Is there a bond in the 6fπ state of BH⁵⁺?

An electron in ℝ³ has H = −½Δ − 5/r_A − 1/r_B in atomic units, with A and B fixed R apart. In ξ = (r_A+r_B)/R and η = (r_B−r_A)/R, the level that becomes 6f in the united atom, 6fπ, has axial angular momentum m = 1, 2 nodes in ξ and 2 nodes in η. With its energy E(R), does W = E + 5/R have a well, or dip under its limit at infinite R?

Bounds are rounded outwards (lower ones down, upper ones up), with distances after "good to" rounded up. The percentage and the limit on t come from the printed numbers, and are rounded down.

4pπ, 5dπ and 6fπ never cross, so at large R they end at −25/32 (n = 4 on A), −1/2 (n = 5 on A) and −25/72 (n = 6 on A), 6fπ with parabolic numbers n₁ = 2, n₂ = 2. There W ≈ −25/72 + 4/R + 126/(5R³) (uncertified), which repels at long range through the charges 1 and 4 of the fragments.

With E = −2p²/R², 2r_Ar_B(H−E) is the sum of X = −∂(ξ²−1)∂ + 1/(ξ²−1) + p²(ξ²−1) − 6Rξ on ξ > 1 and Y = −∂(1−η²)∂ + 1/(1−η²) + p²(1−η²) − 4Rη on |η| < 1. X's third eigenvalue α and Y's third β grow with p and cancel at the level, so 6fπ lies above a trial energy exactly when α + β > 0 there. On Laguerre and Legendre series, X and Y are diagonal plus a sum of squares. Dropping the squares beyond a cut gives exact floors under α and β, and zeroing the coefficients beyond it gives ceilings. At R = 100, cuts at N Laguerre and L Legendre terms give:
N | L | W ≥ | W ≤ | above −25/72?
4 | 18 | −0.5117 | −0.2582 | undecided
4 | 20 | −0.3836 | −0.2793 | undecided
4 | 23 | −0.3346 | −0.2986 | yes
4 | 26 | −0.3128 | −0.3056 | yes
4 | 29 | −0.3077 | −0.3070 | yes
4 | 32 | −0.3073 | −0.3071 | yes

By the virial theorem the product RE falls as R grows, with slope −⟨−½Δ⟩. So a floor under E at R keeps W ≥ −25/72 inwards as far as (RE + 5)/(−25/72). From R = 100:
E(100) ≥ −0.358, so RW ≥ 100×(−0.358) + 5 = −30.8, good to 89.
E(89) ≥ −0.359, so RW ≥ 89×(−0.359) + 5 = −26.951, good to 78.
E(78) ≥ −0.36, so RW ≥ 78×(−0.36) + 5 = −23.08, good to 67.
E(67) ≥ −0.363, so RW ≥ 67×(−0.363) + 5 = −19.321, good to 56.
E(56) ≥ −0.365, so RW ≥ 56×(−0.365) + 5 = −15.44, good to 45.
E(45) ≥ −0.37, so RW ≥ 45×(−0.37) + 5 = −11.65, good to 34.
E(34) ≥ −0.377, so RW ≥ 34×(−0.377) + 5 = −7.818, good to 23.
E(23) ≥ −0.39, so RW ≥ 23×(−0.39) + 5 = −3.97, good to 12.
E(12) ≥ −0.422, so RW ≥ 12×(−0.422) + 5 = −0.064, good to 1.
E(1) ≥ −0.504, so RW ≥ 1×(−0.504) + 5 = 4.496, which isn't negative.
These 10 steps (0.1 s) prove W ≥ −25/72 for all R ≤ 100. They exclude neither a well above −25/72 nor one beyond 100. The 4/R alone would allow steps of 4/(25/72) ≈ 11.5; the first is 11, and the shortest but the last 11.

At R = 100, E ≤ −0.35719 lies at least 0.00996 under −25/72, which is at least 19.9% of the repulsion 5/100. Multiplying both charges by t and dividing R by t multiplies E by t² and the repulsion by t³, so 6fπ would dip under its limit for t < 0.199.